Raising a lower bound a few operators at a time: one C–N π bond and one N–H σ bond of protonated hydrogen cyanide

Protonated hydrogen cyanide (CH₂N⁺, SMILES C#[NH+]). Bond lengths in Å: C–N 1.13; N–H4 1.02. We keep 4 electrons in 6 localized RHF/cc-pVDZ orbitals, and freeze the other 10. Filled in the mean field: 1 = σ(N–H4), 2 = π(C–N). Empty: 3 = π*(C–N), 4 = σ*(N–H4), 5 = outer p(N), 6 = outer σ(C–N–H4). Outer orbitals lie beyond the valence shells.

Let a_p and b_p remove an up and a down electron from orbital p, and E_pq = a_p†a_q + b_p†b_q. Then H = Σ h_pq E_pq + ½ Σ (pq|rs) (E_pq E_rs − δ_qr E_ps) is defined by these rounded integrals, with h_pq = h_qp and (pq|rs) = (qp|rs) = (rs|pq). Any others are set to zero. That can drop small repulsion integrals, apart from their mean field, which we add to h. With that and the rounding, this H is only a model of the active space. Energies are in millihartree.
h11 = −2952, h22 = −2357, h33 = −1806, h44 = −1751, h55 = −1195, h66 = −1100, h14 = −285, h16 = 168, h23 = 351, h25 = 245, h35 = −124, h46 = −29
(11|11) = 796, (11|22) = 490, (11|33) = 440, (11|44) = 679, (11|55) = 513, (11|66) = 567, (22|22) = 565, (22|33) = 529, (22|44) = 411, (22|55) = 473, (22|66) = 482, (33|33) = 554, (33|44) = 368, (33|55) = 421, (33|66) = 427, (44|44) = 686, (44|55) = 455, (44|66) = 481, (55|55) = 482, (55|66) = 462, (66|66) = 508
(12|12) = 33, (13|13) = 34, (14|14) = 157, (15|15) = 22, (16|16) = 79, (23|23) = 149, (24|24) = 14, (25|25) = 73, (26|26) = 51, (34|34) = 15, (35|35) = 58, (36|36) = 18, (45|45) = 21, (46|46) = 24, (56|56) = 41
(11|14) = 81, (11|16) = −145, (11|23) = −160, (11|25) = −73, (11|35) = 79, (22|14) = 111, (22|23) = −63, (22|25) = −98, (22|35) = 75, (22|46) = 15, (33|14) = 99, (33|16) = −10, (33|25) = −94, (33|35) = 48, (33|46) = 11, (44|14) = −14, (44|16) = −113, (44|23) = −129, (44|25) = −53, (44|35) = 60, (44|46) = 12, (55|14) = 75, (55|16) = −23, (55|23) = −116, (55|25) = −67, (55|35) = 73, (66|14) = 71, (66|16) = −48, (66|23) = −101, (66|25) = −49, (66|35) = 52, (66|46) = 14
(12|13) = −31, (12|24) = 19, (12|26) = 23, (12|34) = −19, (12|36) = −15, (12|45) = −19, (12|56) = 18, (13|24) = −18, (13|26) = −25, (13|34) = 20, (13|36) = 14, (13|45) = 19, (13|56) = −19, (14|23) = −50, (14|25) = −59, (14|35) = 54, (14|46) = −33, (15|26) = 10, (15|56) = 16, (16|23) = 23, (16|25) = 11, (16|35) = −14, (23|25) = 39, (23|35) = −66, (24|26) = 12, (24|34) = −14, (25|35) = −54, (26|34) = −13, (26|36) = −24, (26|45) = −11, (26|56) = 35, (34|45) = 10, (36|56) = −16, (45|56) = −11

E₀ is the lowest energy of this finite-basis H for 4 electrons with total spin 0. ⟨H⟩ is linear in the moments γ_pq = ⟨E_pq⟩ and Γ(pq|rs) = ⟨E_pq E_rs⟩ − δ_qr γ_ps, the spin-free one- and two-electron reduced density matrices (RDMs). As H is real, we can take the state to be real, with γ_pq = γ_qp and Γ(pq|rs) = Γ(rs|pq) = Γ(qp|sr). Minimizing ⟨H⟩ over all values of the moments that meet a chosen set of necessary conditions is a semidefinite program, and gives a lower bound (the variational 2-RDM method, or bootstrap).

Our operators are the excitations E_pq, the triplet excitations M_pq = √6 b_p†a_q, the singlet pairs S_pq = b_q a_p + b_p a_q, the triplet pairs T_pq = √6 a_q a_p, the hole pairs S† and T†, and c_p = √2 a_p and c†. The square roots only clear fractions. Averaging a state over all directions of its spin leaves γ and Γ unchanged, so we always do so, for trial states too. Then γ and Γ determine the averages of our operators' products. Normal ordering gives
⟨E_pq†E_rs⟩ = δ_pr γ_qs + Γ(qp|rs)
⟨M_pq†M_rs⟩ = 3δ_pr γ_qs − Γ(qp|rs) − 2Γ(qs|rp)
⟨S_pq†S_rs⟩ = Γ(pr|qs) + Γ(ps|qr)
For holes, add 2δ_pq w_rs + 2δ_rs w_pq − δ_ps w_rq − δ_rq w_ps to each Γ(pq|rs), where w = δ − γ.

The N-representability conditions that we impose are:
- Sum rules, two for the number of electrons and one for the total spin: Σ γ_pp = 4, Σ_r Γ(pq|rr) = 3γ_pq and Σ_r Γ(pr|rq) = 0.
- Box bounds: 0 ≤ γ_pp ≤ 2, 0 ≤ Γ(pp|qq) ≤ 4, and any other γ is within ±1 and Γ within ±2.
- ⟨A†A⟩ ≥ 0 for each single operator A above.
- The square O†O has ⟨O†O⟩ ≥ 0 for every real combination O of the operators in a chosen basis, so that their moment matrix ⟨A†B⟩ is positive semidefinite. It has a block for each type of operator, and the constant 1 counts as type E. Complete blocks give the P (S, T), Q (S†, T†) and G (E, M) conditions.

This H is small enough to diagonalize, so we do that first. To make a trial state, we take the main kets of the exact lowest state, and optimize and round their amplitudes. This trial state, which we don't normalize, gives an upper bound. In its kets, pq creates the singlet pair a_p†b_q† + a_q†b_p†, and pp creates a_p†b_p†.
ψ = 200|11 22⟩ − 32|11 33⟩ − 15|22 44⟩ − 5|11 55⟩ − 4|12 34⟩ + 4|14 25⟩ − 4|22 66⟩ + 3|11 23⟩ − 3|11 66⟩ + 3|13 26⟩ − 3|22 33⟩ + 3|33 44⟩ − 2|11 25⟩ − 2|11 35⟩ + 2|14 23⟩ − |11 46⟩ + |12 56⟩ + |14 35⟩ − |16 23⟩
Its energy is U ≈ −7415.616, and its correlation energy, counted from its first ket, is 53. The orbitals hold 1.98, 1.94, 0.05, 0.02, 0.00 and 0.00 electrons, each rounded separately. By the gap we mean U minus the lower bound, and by a gain or loss a rise or fall of the lower bound. We also solve with complete blocks beforehand, and use that bound and E₀ to judge our progress and decide when to stop.

We start from 21 operators, and add 19 by a quick search that, after each solve, takes the candidate with the highest estimated gain per operator. That gives this basis:
Complete blocks: S
Block E: E16, E32
Block T: all but T12, T23, T34 and T45
Block T†: T12†, T13†, T15†, T24†, T34†, T45†
The bound is then −7838.

At each step we look for single operators or small groups that would rule out the current minimizer, and shortlist them, mainly by cheap estimates that use ψ. We try each candidate by solving again, and keep the one that raises the bound most per operator. Those that we show or work through are picked afterwards: the winner, and a sample that favours large gains and violations. Choices are made before rounding, and ties or very near ties are broken arbitrarily. Gains, losses and computed bounds follow from the rounded gaps, so a very small gain or loss shows as zero. Moments, matrix entries, weights and other diagnostics are each rounded from unrounded values, so they can disagree in the last digits, or show as zero when small. Numbers are computed in floating point unless they are called proved. Proved bounds are rounded outwards, and the windows between them come from the printed numbers, as do percentages. By the minimizer we mean the optimal moments, taken near their analytic centre if they aren't unique.

In tables, O combines the new operators, and perhaps some already in the basis, so that its square has a negative average at the minimizer.

Steps 1 to 4, showing only what we keep:
step | gap | add | O | ⟨O†O⟩ | in ψ | gain
1 | 422 | T23 | T23 + T46 | −8.0 | <0.01 | 117
2 | 305 | T34 | T15 − T34 | −2.5 | 0.01 | 50
3 | 255.0 | T45 | T45 + 0.9 T13 | −1.7 | 0.12 | 31.1
4 | 223.9 | T12 | T56 − 0.5 T12 | −2.6 | 1.4 | 38.3

The dual solution is a certificate: it writes ⟨H⟩ as the bound plus nonnegative terms, such as weighted squares. A term's slack is its value in ψ, so the slacks add up to the gap and show where the bound, or ψ, falls short. In a tight certificate, an operator's square can therefore have a large weight only if the operator nearly annihilates ψ. A certificate's split into squares isn't unique, so squares that we quote in different places can come from different splits. If a square averages to −v at the minimizer, forcing it up to zero should raise the bound by about kv²/2, where k is its stiffness. A new operator often gains more than that, since it allows other squares too. One extra solve gives the stiffness of every square: 1/k = gᵀ(∇²Φ)⁻¹g, where g is the gradient of that average with respect to the independent moments, and Φ = −μ Σ log det is the interior-point solver's barrier, summed over the blocks and scalar inequalities, at the central path's point with μ = gap/200.

Step 5. The gap is 185.6. We try 22 candidates, and show 6.
Slack in each block or other part of the certificate, leaving out any that rounds to zero: single operators 2, E 4, S 149, T 31.
Terms with most slack, taking at most one from each block: the square of S44 − 0.94 S16 + 0.88 S11 + 0.76 S22 + … with weight 18 has 70; the square of T45 − 0.64 T34 + 0.56 T36 − 0.2 T12 + … with weight 135 has 21.
(a) The minimizer has Γ(12|12) = −1.85 (0.01 in ψ; coefficient 33 in ⟨H⟩, counting every term with this moment), γ11 = 1.94, γ22 = 1.87, Γ(11|11) = 1.89 and Γ(22|22) = 1.81. For O = S11† + S22†,
⟨O†O⟩ = [4 − 4γ11 + 2Γ(11|11)] + [4 − 4γ22 + 2Γ(22|22)] + 4Γ(12|12) = 0.02 + 0.14 − 7.40 = −7.24, against 0.15 in ψ.
Adding S11† and S22† would give the enlarged matrix the lowest eigenvalue −3.6, whose eigenvector's square has stiffness 74, which suggests a gain of 480, except that a gain can't exceed the gap. They gain 53.2.
(b) The minimizer has Γ(12|21) = −1.86. For O = E12 + E21,
⟨O†O⟩ = [γ22 + Γ(12|21)] + [γ11 + Γ(12|21)] + 2Γ(12|12) = 0.01 + 0.08 − 3.70 = −3.61, against 0.09 in ψ.
Adding E12 and E21 would give eigenvalue −1.8 and stiffness 230, so we expect 373, except that a gain can't exceed the gap. They gain 52.1, though neither helps alone.
Gains from other candidates: E11, E22 and E23 → 71.2; M12 and M13 → 37.9; M12 and M21 → 53.1; S12† and S13† → 36.1.
We keep S11† and S22†. Since S22† puts an electron into the nearly full π(C–N), it nearly annihilates ψ, and its square averages to only 0.10 there. The new certificate has S22† in the square of S11† + 0.13 S22†, with weight 56, and its cross terms with S22† supply 29 of the coefficient 33 of Γ(12|12) in ⟨H⟩.

Step 6. The gap is 132.4. We try 30 candidates, and show 7.
(a) The minimizer has Γ(22|23) = −0.14 (0.03 in ψ; coefficient −126 in ⟨H⟩), γ23 = 0.10 (0.02 in ψ; coefficient 702 in ⟨H⟩), Γ(22|22) = 1.80 (1.94 in ψ), γ22 = 1.85, γ33 = 0.13, Γ(22|33) = 0.03 and Γ(23|32) = 0.03. For O = S23† + 0.9 S22†,
⟨O†O⟩ = [2 − γ22 − γ33 + Γ(22|33) + Γ(23|32)] + 0.81[4 − 4γ22 + 2Γ(22|22)] + 1.8[2Γ(22|23) − 2γ23] = 0.08 + 0.16 − 0.86 = −0.62, against 0.11 in ψ.
Adding S23† would give eigenvalue −0.47 and stiffness 220, so we expect 24. It gains 25.2.
(b) The minimizer has Γ(11|23) = 0.44 (0.05 in ψ; coefficient −320 in ⟨H⟩), Γ(11|22) = 3.68, Γ(11|33) = 0.22, Γ(12|21) = −1.83, Γ(12|31) = 0.12 and Γ(13|31) = −0.05. For O = M12 + M13,
⟨O†O⟩ = [3γ22 − 2Γ(11|22) − Γ(12|21)] + [3γ33 − 2Γ(11|33) − Γ(13|31)] + 2[3γ23 − 2Γ(11|23) − Γ(12|31)] = 0.02 + 0.00 − 1.40 = −1.38, against 0.05 in ψ.
Adding M12 and M13 would give eigenvalue −0.69 and stiffness 200, so we expect 48. They gain 30.0.
(c) The minimizer has Γ(11|23) = 0.44 (0.05 in ψ; coefficient −320 in ⟨H⟩) and Γ(22|23) = −0.14 (0.03 in ψ; coefficient −126 in ⟨H⟩). For A = E23, B = E11, C = E22 and D = E32,
⟨A†A⟩ = γ33 + Γ(23|32) = 0.16
⟨A†B⟩ = Γ(11|23) = 0.44, ⟨B†B⟩ = γ11 + Γ(11|11) = 3.81
⟨A†C⟩ = γ23 + Γ(22|23) = −0.04, ⟨B†C⟩ = Γ(11|22) = 3.68, ⟨C†C⟩ = γ22 + Γ(22|22) = 3.64
⟨A†D⟩ = Γ(23|23) = −0.31, ⟨B†D⟩ = Γ(11|23) = 0.44, ⟨C†D⟩ = Γ(22|23) = −0.14, ⟨D†D⟩ = γ22 + Γ(23|32) = 1.87
So O = A − 0.9B + 0.8C + 0.4D has ⟨O†O⟩ = −0.93, against 0.24 in ψ.
Adding E11, E22 and E23 would give eigenvalue −0.49 and stiffness 470, so we expect 56. They gain 52.3, and separately they gain 1.2, 0.6 and 5.2.
Gains from other candidates: E14 → 9.0; E23 → 5.2; M12, M13 and M21 → 34.8; S16† → 17.4.
We keep S23†, which puts a singlet pair into π(C–N) and π*(C–N). Since S23† puts an electron into the nearly full π(C–N), it nearly annihilates ψ, and its square averages to only 0.0090 there. The new certificate has S23† in the square of S23† + 0.38 S22† − 0.16 S11†, with weight 115.

Step 7. The gap is 107.2. We try 30 candidates, and show 10.
Slack by part: single operators 2, E 3, S 64, S† 5, T 33.
Terms with most slack: the square of S26 − 0.37 S45 − 0.35 S34 + 0.26 S24 + … with weight 260 has 26; the square of T45 − 0.63 T34 + 0.47 T36 − 0.21 T12 + … with weight 128 has 23.
The off-diagonal moments that lower the minimizer's energy most, relative to ψ, are Γ(11|23) = 0.29 (0.05 in ψ; coefficient −320 in ⟨H⟩), Γ(11|16) = 0.17 (0.00 in ψ; coefficient −290 in ⟨H⟩), Γ(14|23) = 0.44 (0.08 in ψ; coefficient −100 in ⟨H⟩) and Γ(14|25) = 0.32 (0.08 in ψ; coefficient −118 in ⟨H⟩).
The minimizer has Γ(11|16) = 0.17 (0.00 in ψ; coefficient −290 in ⟨H⟩), γ11 = 1.945, γ16 = 0.03, γ66 = 0.03, Γ(11|11) = 1.94, Γ(11|66) = 0.03 and Γ(16|61) = 0.00. For O = S16† − 0.9 S11†,
⟨O†O⟩ = [2 − γ11 − γ66 + Γ(11|66) + Γ(16|61)] + 0.81[4 − 4γ11 + 2Γ(11|11)] − 1.8[2Γ(11|16) − 2γ16] = 0.06 + 0.08 − 0.50 = −0.36, against 0.037 in ψ.
Adding S16† would give eigenvalue −0.22 and stiffness 610, so we expect 15. It gains 16.3.
Other candidates:
add | lowest eigenvector of the enlarged matrix | eigenvalue −v | eigenvector's square in ψ | k | kv²/2 | gain
E11 | E16 + 0.1 E32 − 0.06 E11 | −0.013 | 0.035 | 18000 | 1.5 | 2.3
E11, E22 | 0.7 E16 − 0.5 E11 + 0.5 E22 + 0.1 E32 | −0.19 | 0.053 | 1100 | 20 | 22.1
E23 | 0.7 E16 + 0.7 E23 + 0.2 E32 | −0.067 | 0.019 | 1600 | 3.6 | 6.8
M11, M16 | 0.7 M11 + 0.7 M16 | −0.41 | 0.010 | 280 | 24 | 20.5
M16, M22 | 0.7 M16 − 0.7 M22 | −0.37 | 0.009 | 280 | 19 | 19.8
S12†, S13†, S26† | 0.7 S12† + 0.5 S26† − 0.4 S13† | −0.22 | 0.017 | 1100 | 27 | 23.3
S14† | 0.8 S14† + 0.5 S22† + 0.4 S23† + … | −0.062 | 0.033 | 250 | 0.5 | 1.0
S33† | 0.7 S22† + 0.5 S23† + 0.5 S11† + 0.2 S33† | −0.14 | 0.022 | 540 | 5.3 | 5.5
S55† | 0.7 S11† + 0.7 S22† + 0.3 S23† + 0.05 S55† | −0.012 | 0.075 | 1900 | 0.1 | 0.6
We keep S16†, which puts a singlet pair into σ(N–H4) and outer σ(C–N–H4).

Step 8. The gap is 90.9. We try 29 candidates, and show 8.
The minimizer has Γ(14|23) = 0.55 (0.08 in ψ; coefficient −100 in ⟨H⟩), γ11 = 1.93, γ22 = 1.88, γ44 = 0.07, Γ(14|14) = −0.35, Γ(14|32) = −0.01, Γ(14|41) = −0.01 and Γ(23|32) = 0.00. For O = E14 − 0.3 E32 + 0.2 E41,
⟨O†O⟩ = [γ44 + Γ(14|41)] + 0.09[γ22 + Γ(23|32)] + 0.04[γ11 + Γ(14|41)] − 0.6Γ(14|23) + 0.4Γ(14|14) − 0.12Γ(14|32) = 0.060 + 0.169 + 0.077 − 0.330 − 0.140 + 0.001 = −0.163, against 0.17 in ψ.
Adding E14 and E41 would give eigenvalue −0.16 and stiffness 1100, so we expect 14. They gain 21.4, and separately they gain 10.6 and 0.3.
Other candidates:
add | eigenvector | −v | in ψ | k | kv²/2 | gain
E14 | 0.9 E14 − 0.3 E32 − 0.2 E16 | −0.10 | 0.12 | 1200 | 6.0 | 10.6
E14, E23, E25, E41 | 0.6 E14 − 0.6 E23 − 0.3 E25 + 0.3 E41 + … | −0.35 | 0.14 | 420 | 26 | 49.4
E14, E41, E52 | 0.9 E14 − 0.3 E32 − 0.2 E52 + 0.2 E41 + … | −0.21 | 0.13 | 1100 | 24 | 33.7
M12, M13, M15 | 0.7 M12 − 0.5 M15 + 0.5 M13 | −0.26 | 0.021 | 140 | 4.7 | 6.8
S33† | 0.7 S22† + 0.5 S23† + 0.4 S11† + 0.2 S33† + … | −0.10 | 0.016 | 660 | 3.3 | 4.4
S44† | 0.8 S11† − 0.4 S16† + 0.3 S22† + 0.1 S44† + … | −0.072 | 0.050 | 1600 | 4.1 | 5.6
S55† | 0.6 S23† + 0.5 S22† + 0.5 S11† + 0.05 S55† + … | −0.0081 | 0.056 | 6500 | 0.2 | 0.5
We keep E14, E23, E25 and E41.

Step 9. The gap is 41.5. We try 26 candidates, and show 10.
Terms with most slack: the square of S66 + 0.92 S55 + 0.57 S33 + 0.44 S44 + … with weight 81 has 8; the square of E25 − 0.85 E14 + 0.77 E16 + 0.3 E23 + … with weight 216 has 5; the square of S23† + 0.55 S22† + 0.17 S11† − 0.03 S16† with weight 87 has 5.
(a) The minimizer has Γ(11|23) = 0.38 (0.05 in ψ; coefficient −320 in ⟨H⟩), Γ(23|23) = −0.379 (−0.31 in ψ; coefficient 149 in ⟨H⟩), γ11 = 1.96, γ22 = 1.90, γ33 = 0.084, Γ(11|11) = 1.96 and Γ(23|32) = 0.011. For O = E23 + 0.2 E32 − 0.1 E11,
⟨O†O⟩ = [γ33 + Γ(23|32)] + 0.04[γ22 + Γ(23|32)] + 0.01[γ11 + Γ(11|11)] + 0.4Γ(23|23) − 0.24Γ(11|23) = 0.095 + 0.076 + 0.039 − 0.152 − 0.091 = −0.033, against 0.037 in ψ.
Adding E11 would give eigenvalue −0.041 and stiffness 950, so we expect 0.8. It gains 2.2.
(b) The minimizer has γ23 = 0.16 (0.02 in ψ; coefficient 702 in ⟨H⟩). For A = S22†, B = S23† and C = S33†,
⟨A†A⟩ = 4 − 4γ22 + 2Γ(22|22) = 0.16
⟨A†B⟩ = −2γ23 + 2Γ(22|23) = −0.08, ⟨B†B⟩ = 2 − γ22 − γ33 + Γ(22|33) + Γ(23|32) = 0.04
⟨A†C⟩ = 2Γ(23|23) = −0.76, ⟨B†C⟩ = −2γ23 + 2Γ(23|33) = −0.37, ⟨C†C⟩ = 4 − 4γ33 + 2Γ(33|33) = 3.83
So O = A + B + 0.3C has ⟨O†O⟩ = −0.29, against 0.071 in ψ.
Adding S33† would give eigenvalue −0.16 and stiffness 380, so we expect 4.9. It gains 7.1.
(c) The minimizer has γ11 = 1.964, Γ(11|11) = 1.964, Γ(12|31) = −0.075 and Γ(22|33) = 0.01. For O = M11 + 0.6 M23,
⟨O†O⟩ = [3γ11 − 3Γ(11|11)] + 0.36[3γ33 − 2Γ(22|33) − Γ(23|32)] − 1.2[Γ(11|23) + 2Γ(12|31)] = 0.000 + 0.080 − 0.276 = −0.196, against 0.072 in ψ.
Adding M11 and M23 would give eigenvalue −0.14 and stiffness 270, so we expect 2.6. They gain 3.3.
Gains from other candidates: E11 and E22 → 10.2; E12, E13 and E62 → 5.9; E52 → 4.5; E61 → 1.7; S14† → 2.3; S25† → 0.4; S55† → 0.9.
We keep S33†, which puts a singlet pair into π*(C–N). To see why S22† and S33† go together, note that S22†|11 33⟩ = S33†|11 22⟩. These kets have amplitudes −32 and 200 in ψ, so they cancel in S22† + 0.16 S33†. Its square averages to 0.0050 in ψ, against 0.10 for S22† alone. The new certificate has S33† in the square of S22† + 0.86 S23† + 0.46 S11† + 0.15 S33† + …, with weight 45, and its cross terms with S33† supply 26 of the coefficient 149 of Γ(23|23) in ⟨H⟩.

Step 10. The gap is 34.4. We try 25 candidates, and show 9.
Slack by part: single operators 0.8, E 5.5, S 19.3, S† 4.1, T 4.7.
(a) The minimizer has Γ(14|25) = 0.18 (0.08 in ψ; coefficient −118 in ⟨H⟩) and Γ(25|25) = −0.18 (−0.05 in ψ; coefficient 73 in ⟨H⟩). For A = E25, B = E14, C = E41 and D = E52,
⟨A†A⟩ = γ55 + Γ(25|52) = 0.021
⟨A†B⟩ = Γ(14|52) = −0.017, ⟨B†B⟩ = γ44 + Γ(14|41) = 0.031
⟨A†C⟩ = Γ(14|25) = 0.18, ⟨B†C⟩ = Γ(14|14) = −0.22, ⟨C†C⟩ = γ11 + Γ(14|41) = 1.96
⟨A†D⟩ = Γ(25|25) = −0.18, ⟨B†D⟩ = Γ(14|25) = 0.18, ⟨C†D⟩ = Γ(14|52) = −0.02, ⟨D†D⟩ = γ22 + Γ(25|52) = 1.94
So O = A − 0.9B − 0.2C + 0.2D has ⟨O†O⟩ = −0.054, against 0.061 in ψ.
Adding E52 would give eigenvalue −0.033 and stiffness 9100, so we expect 5.0. It gains 6.7.
(b) The minimizer has Γ(22|25) = 0.07 (−0.02 in ψ; coefficient −196 in ⟨H⟩) and Γ(14|22) = −0.13 (0.00 in ψ; coefficient 222 in ⟨H⟩). For A = M22, B = M25 and C = M14,
⟨A†A⟩ = 3γ22 − 3Γ(22|22) = 0.02
⟨A†B⟩ = 3γ25 − 3Γ(22|25) = −0.19, ⟨B†B⟩ = 3γ55 − 2Γ(22|55) − Γ(25|52) = 0.05
⟨A†C⟩ = −2Γ(12|24) − Γ(14|22) = 0.18, ⟨B†C⟩ = −2Γ(12|54) − Γ(14|52) = −0.03, ⟨C†C⟩ = 3γ44 − 2Γ(11|44) − Γ(14|41) = 0.08
So O = A + 0.7B − 0.5C has ⟨O†O⟩ = −0.36, against 0.031 in ψ.
Adding M14, M22 and M25 would give eigenvalue −0.20 and stiffness 120, so we expect 2.4. They gain 2.5.
Gains from other candidates: E11, E22 and E52 → 12.2; M12, M15 and M24 → 2.2; M12 and M24 → 1.0; S14† → 3.3; S25† → 1.1; S44† → 2.6; S55† → 1.6.
We keep E52, which moves an electron from π(C–N) to outer p(N). The new certificate has E52 in the square of E25 − 0.72 E14 + 0.41 E16 + 0.08 E52 + …, with weight 255, and its cross terms with E52 supply 40 of the coefficient 73 of Γ(25|25) in ⟨H⟩.

Step 11. The gap is 27.71. We try 25 candidates, and show 10.
Terms with most slack: the square of S24 + 0.71 S26 − 0.49 S36 − 0.37 S34 + … with weight 120 has 6; the square of S16† − 0.76 S11† + 0.41 S23† + 0.05 S22† + … with weight 88 has 3.0.
(a) The minimizer has Γ(12|42) = −0.087 (0.00 in ψ; coefficient 38 in ⟨H⟩), γ11 = 1.96, γ22 = 1.945, γ44 = 0.03, Γ(11|44) = 0.01, Γ(14|41) = 0.00 and Γ(22|22) = 1.94. For O = S14† + 0.8 S22†,
⟨O†O⟩ = [2 − γ11 − γ44 + Γ(11|44) + Γ(14|41)] + 0.64[4 − 4γ22 + 2Γ(22|22)] + 3.2Γ(12|42) = 0.020 + 0.064 − 0.278 = −0.194, against 0.075 in ψ.
Adding S14† would give eigenvalue −0.17 and stiffness 190, so we expect 2.7. It gains 3.64.
(b) The minimizer has Γ(22|25) = 0.08 (−0.02 in ψ; coefficient −196 in ⟨H⟩) and γ25 = 0.011 (−0.019 in ψ; coefficient 490 in ⟨H⟩). For A = E25, B = E11 and C = E22,
⟨A†A⟩ = γ55 + Γ(25|52) = 0.01
⟨A†B⟩ = Γ(11|25) = −0.04, ⟨B†B⟩ = γ11 + Γ(11|11) = 3.92
⟨A†C⟩ = γ25 + Γ(22|25) = 0.09, ⟨B†C⟩ = Γ(11|22) = 3.83, ⟨C†C⟩ = γ22 + Γ(22|22) = 3.89
So O = A + 0.5B − 0.5C has ⟨O†O⟩ = −0.083, against 0.037 in ψ.
Adding E11 and E22 would give eigenvalue −0.13 and stiffness 390, so we expect 3.3. They gain 5.56, and separately they gain 0.27 and 0.86.
Gains from other candidates: E12, E15 and E24 → 2.59; E22 → 0.86; E44 → 0.09; M11 and M16 → 2.04; M11 and M25 → 1.31; M12 and M24 → 1.08; M14, M22 and M25 → 2.53; S44† → 2.80.
We keep S14†, which puts a singlet pair into σ(N–H4) and σ*(N–H4).

Step 12. The gap is 24.07. We try 24 candidates, and show 8.
(a) The minimizer has Γ(11|16) = 0.05 (0.00 in ψ; coefficient −290 in ⟨H⟩). For A = S11†, B = S16† and C = S44†,
⟨A†A⟩ = 4 − 4γ11 + 2Γ(11|11) = 0.085
⟨A†B⟩ = −2γ16 + 2Γ(11|16) = 0.054, ⟨B†B⟩ = 2 − γ11 − γ66 + Γ(11|66) + Γ(16|61) = 0.040
⟨A†C⟩ = 2Γ(14|14) = −0.48, ⟨B†C⟩ = 2Γ(14|64) = −0.01, ⟨C†C⟩ = 4 − 4γ44 + 2Γ(44|44) = 3.93
So O = A − 0.9B + 0.1C has ⟨O†O⟩ = −0.035, against 0.019 in ψ.
Adding S44† would give eigenvalue −0.035 and stiffness 3400, so we expect 2.1. It gains 3.58.
(b) The minimizer has Γ(14|14) = −0.24 (−0.15 in ψ; coefficient 157 in ⟨H⟩) and Γ(14|22) = −0.15 (0.00 in ψ; coefficient 222 in ⟨H⟩). For A = E14, B = E41, C = E22 and D = E52,
⟨A†A⟩ = γ44 + Γ(14|41) = 0.0351
⟨A†B⟩ = Γ(14|14) = −0.238, ⟨B†B⟩ = γ11 + Γ(14|41) = 1.96
⟨A†C⟩ = Γ(14|22) = −0.153, ⟨B†C⟩ = Γ(14|22) = −0.15, ⟨C†C⟩ = γ22 + Γ(22|22) = 3.88
⟨A†D⟩ = Γ(14|25) = 0.089, ⟨B†D⟩ = Γ(14|52) = −0.01, ⟨C†D⟩ = Γ(22|25) = 0.07, ⟨D†D⟩ = γ22 + Γ(25|52) = 1.94
So O = A + 0.12B + 0.05C − 0.05D has ⟨O†O⟩ = −0.0055, against 0.018 in ψ.
Adding E22 would give eigenvalue −0.010 and stiffness 7600, so we expect 0.38. It gains 0.96.
Gains from other candidates: the constant → 0.73; E11 and E22 → 4.70; M11 and M16 → 2.95; M11 and M25 → 1.86; M22 and M25 → 1.57; S25† → 1.75.
We keep S44†, which puts a singlet pair into σ*(N–H4). Note that S11†|22 44⟩ = S44†|11 22⟩. These kets have amplitudes −15 and 200 in ψ, so they cancel in S11† + 0.075 S44†. Its square averages to 0.0025 in ψ, against 0.025 for S11† alone. The new certificate has S44† in the square of S11† − 0.87 S16† − 0.18 S14† + 0.1 S44† + …, with weight 90, and its cross terms with S44† supply 35 of the coefficient 157 of Γ(14|14) in ⟨H⟩.

Step 13. The gap is 20.49. We try 23 candidates, and show 8.
Terms with most slack: the square of S66 + 0.35 S55 + 0.22 S46 + 0.18 S33 + … with weight 221 has 3.9; the square of T26 + 0.83 T45 + 0.61 T36 + 0.47 T13 + … with weight 51 has 1.7.
(a) The minimizer has Γ(22|25) = 0.070 (−0.02 in ψ; coefficient −196 in ⟨H⟩), γ22 = 1.94, γ25 = −0.003, γ55 = 0.01, Γ(22|22) = 1.94, Γ(22|55) = 0.00 and Γ(25|52) = 0.00. For O = M22 + M25,
⟨O†O⟩ = [3γ22 − 3Γ(22|22)] + [3γ55 − 2Γ(22|55) − Γ(25|52)] + 2[3γ25 − 3Γ(22|25)] = 0.00 + 0.03 − 0.44 = −0.41, against 0.027 in ψ.
Adding M22 and M25 would give eigenvalue −0.21 and stiffness 140, so we expect 3.1. They gain 1.94.
(b) The minimizer has Γ(16|23) = −0.15 (−0.05 in ψ; coefficient 46 in ⟨H⟩). For A = E16, B = E23, C = E32 and D = E61,
⟨A†A⟩ = γ66 + Γ(16|61) = 0.014
⟨A†B⟩ = Γ(16|32) = 0.016, ⟨B†B⟩ = γ33 + Γ(23|32) = 0.055
⟨A†C⟩ = Γ(16|23) = −0.146, ⟨B†C⟩ = Γ(23|23) = −0.284, ⟨C†C⟩ = γ22 + Γ(23|32) = 1.94
⟨A†D⟩ = Γ(16|16) = −0.117, ⟨B†D⟩ = Γ(16|23) = −0.15, ⟨C†D⟩ = Γ(16|32) = 0.02, ⟨D†D⟩ = γ11 + Γ(16|61) = 1.97
So O = A + 0.8B + 0.2C + 0.1D has ⟨O†O⟩ = −0.024, against 0.015 in ψ.
Adding E61 would give eigenvalue −0.015 and stiffness 12000, so we expect 1.4. It gains 2.49.
(c) The minimizer has γ22 = 1.940, γ55 = 0.009, Γ(22|22) = 1.938, Γ(22|55) = 0.003 and Γ(25|52) = 0.003. For O = S25† − 0.8 S22†,
⟨O†O⟩ = [2 − γ22 − γ55 + Γ(22|55) + Γ(25|52)] + 0.64[4 − 4γ22 + 2Γ(22|22)] − 1.6[2Γ(22|25) − 2γ25] = 0.057 + 0.074 − 0.234 = −0.103, against 0.13 in ψ.
Adding S25† would give eigenvalue −0.10 and stiffness 340, so we expect 1.7. It gains 1.94.
Gains from other candidates: E35 → 0.62; E53 → 0.22; M11 and M25 → 2.17; M12 and M15 → 1.82; S66† → 1.28.
We keep E61, which moves an electron from σ(N–H4) to outer σ(C–N–H4). The new certificate has E61 in the square of E16 + 0.49 E23 + 0.21 E25 + 0.06 E61 + …, with weight 226, and its cross terms with E61 supply 28 of the coefficient 79 of Γ(16|16) in ⟨H⟩.

Step 14. The gap is 18.00. We try 23 candidates, and show 8.
Slack by part: single operators 1.5, E 1.9, S 8.8, S† 2.3, T 3.5.
(a) The minimizer has Γ(12|51) = −0.072 (0.02 in ψ; coefficient 0 in ⟨H⟩), γ22 = 1.94, γ25 = 0.005, γ55 = 0.01, Γ(12|21) = −1.91 and Γ(15|51) = 0.00. For O = E15 + 0.9 E12,
⟨O†O⟩ = [γ55 + Γ(15|51)] + 0.81[γ22 + Γ(12|21)] + 1.8[γ25 + Γ(12|51)] = 0.010 + 0.024 − 0.121 = −0.087, against 0.016 in ψ.
Adding E12 and E15 would give eigenvalue −0.053 and stiffness 1300, so we expect 1.8. They gain 1.67, though neither helps alone.
(b) The minimizer has Γ(22|25) = 0.07 (−0.02 in ψ; coefficient −196 in ⟨H⟩). For A = S22†, B = S25† and C = S33†,
⟨A†A⟩ = 4 − 4γ22 + 2Γ(22|22) = 0.12
⟨A†B⟩ = −2γ25 + 2Γ(22|25) = 0.13, ⟨B†B⟩ = 2 − γ22 − γ55 + Γ(22|55) + Γ(25|52) = 0.06
⟨A†C⟩ = 2Γ(23|23) = −0.58, ⟨B†C⟩ = 2Γ(23|53) = −0.02, ⟨C†C⟩ = 4 − 4γ33 + 2Γ(33|33) = 3.88
So O = A − 0.9B + 0.1C has ⟨O†O⟩ = −0.14, against 0.067 in ψ.
Adding S25† would give eigenvalue −0.087 and stiffness 390, so we expect 1.5. It gains 1.70.
(c) The minimizer has γ11 = 1.97, Γ(11|11) = 1.97, Γ(11|25) = −0.05, Γ(22|55) = 0.00 and Γ(25|52) = 0.00. For O = M11 − M25,
⟨O†O⟩ = [3γ11 − 3Γ(11|11)] + [3γ55 − 2Γ(22|55) − Γ(25|52)] + 2[Γ(11|25) + 2Γ(12|51)] = 0.00 + 0.03 − 0.39 = −0.36, against 0.023 in ψ.
Adding M11 and M25 would give eigenvalue −0.19 and stiffness 160, so we expect 2.9. They gain 1.90.
Gains from other candidates: E11 and E22 → 2.83; E35 → 0.46; M12 and M15 → 1.54; M22 and M25 → 1.68; S66† → 0.72.
We keep S25†, which puts a singlet pair into π(C–N) and outer p(N).

Step 15. The gap is 16.30. We try 20 candidates, and show 8.
add | eigenvector | −v | in ψ | k | kv²/2 | gain
E11 | 0.7 E16 − 0.6 E14 + 0.4 E23 − 0.03 E11 + … | −0.0036 | 0.0050 | 13000 | 0.08 | 0.31
E13, E42, E62 | E13 − 0.08 E42 − 0.09 E62 | −0.029 | 0.017 | 3300 | 1.4 | 2.11
E22 | 0.8 E14 − 0.4 E16 − 0.3 E25 + 0.03 E22 + … | −0.0032 | 0.0050 | 14000 | 0.07 | 0.21
E26, E31 | E26 − 0.09 E31 | −0.011 | 0.0059 | 17000 | 1.0 | 1.35
E33 | 0.9 E14 − 0.2 E25 − 0.2 E33 + 0.1 E23 + … | −0.0033 | 0.0050 | 7600 | 0.04 | 0.09
E44 | 0.7 E23 + 0.5 E25 + 0.3 E16 + 0.2 E44 + … | −0.0023 | 0.0036 | 7600 | 0.02 | 0.06
M11, M16 | 0.8 M11 + 0.6 M16 | −0.031 | 0.012 | 2100 | 1.0 | 1.30
S66† | 0.7 S22† + 0.6 S11† + 0.3 S23† + 0.05 S66† + … | −0.0087 | 0.0082 | 13000 | 0.49 | 0.77
We keep S66†, which puts a singlet pair into outer σ(C–N–H4).

Step 16. The gap is 15.53. We try 19 candidates, and show 6.
add | eigenvector | −v | in ψ | k | kv²/2 | gain
E13, E42, E62 | E13 − 0.09 E42 − 0.08 E62 | −0.028 | 0.016 | 3300 | 1.3 | 1.95
E35 | 0.8 E14 − 0.4 E35 + 0.3 E23 + 0.2 E16 + … | −0.0018 | 0.0029 | 9500 | 0.02 | 0.04
E44 | 0.7 E23 + 0.5 E25 + 0.3 E16 + 0.2 E44 + … | −0.0021 | 0.0031 | 8300 | 0.02 | 0.06
M11, M16 | 0.8 M11 + 0.6 M16 | −0.030 | 0.011 | 2000 | 0.90 | 1.37
M11, M16, M33 | 0.8 M11 + 0.5 M16 − 0.4 M33 | −0.038 | 0.014 | 1500 | 1.1 | 1.65
S55† | 0.7 S11† + 0.6 S22† + 0.3 S23† + 0.05 S55† + … | −0.0078 | 0.010 | 11000 | 0.33 | 0.62
We keep M11 and M16. The new certificate has M11 in the square of M11 + 0.78 M16, with weight 46, and its cross terms with M11 supply −213 of the coefficient −290 of Γ(11|16) in ⟨H⟩.

Step 17. The gap is 14.16. We try 31 candidates, and show 10.
add | eigenvector | −v | in ψ | k | kv²/2 | gain
E13, E42, E62 | E13 − 0.08 E62 − 0.07 E42 | −0.023 | 0.012 | 4100 | 1.1 | 1.60
E13, E62 | E13 − 0.08 E62 | −0.013 | 0.0054 | 9100 | 0.77 | 0.89
E26, E31 | E26 − 0.08 E31 | −0.010 | 0.0049 | 18000 | 0.90 | 1.10
E53 | 0.9 E14 − 0.3 E16 + 0.2 E23 + 0.2 E53 + … | −0.0018 | 0.0019 | 34000 | 0.06 | 0.23
M14, M23, M32, M41 | 0.7 M23 − 0.6 M14 − 0.4 M16 − 0.2 M32 + … | −0.081 | 0.015 | 430 | 1.4 | 2.60
M23, M32 | 0.7 M16 − 0.7 M23 + 0.1 M32 + 0.06 M11 | −0.038 | 0.0069 | 1000 | 0.72 | 1.18
M35 | 0.8 M11 − 0.5 M35 + 0.4 M16 | −0.010 | 0.010 | 1800 | 0.09 | 0.20
M61 | 0.7 M16 + 0.7 M11 − 0.023 M61 | −0.0024 | 0.0087 | 33000 | 0.10 | 0.15
M66 | 0.7 M11 + 0.6 M66 + 0.4 M16 | −0.0017 | 0.0088 | 12000 | 0.02 | 0.09
S55† | 0.8 S11† + 0.6 S22† + 0.2 S23† + 0.05 S55† + … | −0.0094 | 0.011 | 8400 | 0.37 | 0.61
We keep M14, M23, M32 and M41. Note that M14|22 44⟩ = −M41|11 22⟩. These kets have amplitudes −15 and 200 in ψ, so they cancel in M14 − 0.075 M41. Its square averages to 0.0025 in ψ, against 0.036 for M14 alone. The new certificate has M41 in the square of M14 + 0.59 M16 − 0.45 M23 − 0.1 M41 + …, with weight 38, and its cross terms with M41 supply 24 of the coefficient 157 of Γ(14|14) in ⟨H⟩.

Step 18. The gap is 11.56. We try 32 candidates.
As a check, we then solve for each operator not yet in block M, with these gains: M12 → 0.00; M13 → 0.00; M15 → 0.00; M21 → 0.00; M22 → 0.11; M24 → 0.00; M25 → 0.19; M26 → 0.00; M31 → 0.00; M33 → 0.06; M34 → 0.00; M35 → 0.40; M36 → 0.00; M42 → 0.00; M43 → 0.00; M44 → 0.12; M45 → 0.00; M46 → 0.11; M51 → 0.00; M52 → 0.13; M53 → 0.09; M54 → 0.00; M55 → 0.04; M56 → 0.00; M61 → 0.59; M62 → 0.00; M63 → 0.00; M64 → 0.01; M65 → 0.00; M66 → 0.12.
The best of these is also the best of our candidates. We keep M61, which moves an electron from σ(N–H4) to outer σ(C–N–H4) and flips its spin. The new certificate has M61 in the square of M16 − 0.45 M23 + 0.27 M11 − 0.03 M61 + …, with weight 82, and its cross terms with M61 supply 16 of the coefficient 79 of Γ(16|16) in ⟨H⟩.

With 26 operators added, the bound is −7426.59 and the gap is 10.97. We stop here to keep the program small.

To judge what completing one block would gain, we can add up kv²/2 over the negative eigenvectors that it would have at the last minimizer:
block | lowest eigenvalue | Σ kv²/2 | gain
E | −0.023 | 3.3 | 7.15
M | −0.036 | 1.5 | 4.35
S† | −0.015 | 0.56 | 1.46
T† | 0.0069 | 0 | 0.00
Completing every block, which gives all of P, Q and G, would leave a gap of 3.18. Adding the T1 and T2 conditions as well, ⟨O†O + OO†⟩ ≥ 0 for every cubic O, would leave 0.753.

To see which of the first 17 choices still matter, we take each out of the final basis in turn:
operators | gain when added | loss if removed now
T23 | 117 | 99.8
T34 | 50 | 25.2
T45 | 31.1 | 41.5
T12 | 38.3 | 2.19
S11†, S22† | 53.2 | 55.7
S23† | 25.2 | 5.94
S16† | 16.3 | 1.84
E14, E23, E25, E41 | 49.4 | 54.2
S33† | 7.1 | 4.91
E52 | 6.7 | 6.55
S14† | 3.64 | 2.02
S44† | 3.58 | 1.61
E61 | 2.49 | 1.02
S25† | 1.70 | 1.20
S66† | 0.77 | 0.57
M11, M16 | 1.37 | 3.37
M14, M23, M32, M41 | 2.60 | 3.04

A cheaper search takes the candidate with the highest score per operator at each step, without trying the others. Let −v be the lowest eigenvalue that the candidate's block would have at the minimizer, and s the average in ψ of that eigenvector's square. To offset the factors √6, we divide the violations in blocks M, T and T† by 3 before comparing them. From the same start, each score picks up to 13 operators, and stops sooner if it finds no candidate that fits. These are its picks, and the gap after each:
By the violation v: T23 → 305; S11† and S22† → 258.5; E52 → 254.5; T34 → 201.7; S23† → 181.2; T45 → 144.8; S16† → 123.2; E14 → 89.5; S33† → 80.7; S14† → 77.0; S44† → 63.9; E23 → 54.4.
By the relative violation v/(v + s): T23 → 305; T34 → 255.0; T45 → 223.9; E52 → 219.9; E23 → 214.1; E14 → 175.0; E46 → 163.0; E41 → 156.9; E25 → 143.3; E53 → 141.7; E33 → 140.1; T12 → 136.6; E35 → 136.0.
By their product v²/(v + s): T23 → 305; S11† and S22† → 258.5; E52 → 254.5; T34 → 201.7; S23† → 181.2; T45 → 144.8; S16† → 123.2; S33† → 114.2; S14† → 109.9; E14 → 77.0; E23 → 65.9; S44† → 54.4.
The search above left 34.4 after 13 operators.

The sum-of-squares certificate for the conditions that we chose, rounded to rational numbers and verified in exact arithmetic, proves E₀ ≥ −7426.59. These are some of its main squares:
weight | operator | slack
332 | E16 − 0.41 E14 + 0.26 E23 + 0.23 E25 + … | 0.5
288 | E25 − 0.55 E14 + 0.3 E23 − 0.11 E41 + … | 0.9
110 | S23 + 0.71 S33 − 0.3 S25 + 0.1 S22 + … | 0.4
93 | M16 + 0.42 M11 − 0.31 M23 + 0.1 M14 + … | 0.4
86 | S11† − 0.26 S16† − 0.19 S23† − 0.16 S14† + … | 0.4
61 | S23† + 0.82 S22† + 0.26 S16† + 0.2 S14† + … | 0.9
Note that S33|11 33⟩ = S22|11 22⟩. These kets have amplitudes −32 and 200 in ψ, so they cancel in S33 + 0.16 S22. Its square averages to 0.0010 in ψ, against 0.10 for S33 alone.

With the trial state, we have proved −7426.59 ≤ E₀ ≤ −7415.61, a window of 10.98, or 21% of ψ's correlation energy. Our earlier diagonalization gave E₀ ≈ −7416.33, so the lower bound is off by 10.26 and the upper by 0.72.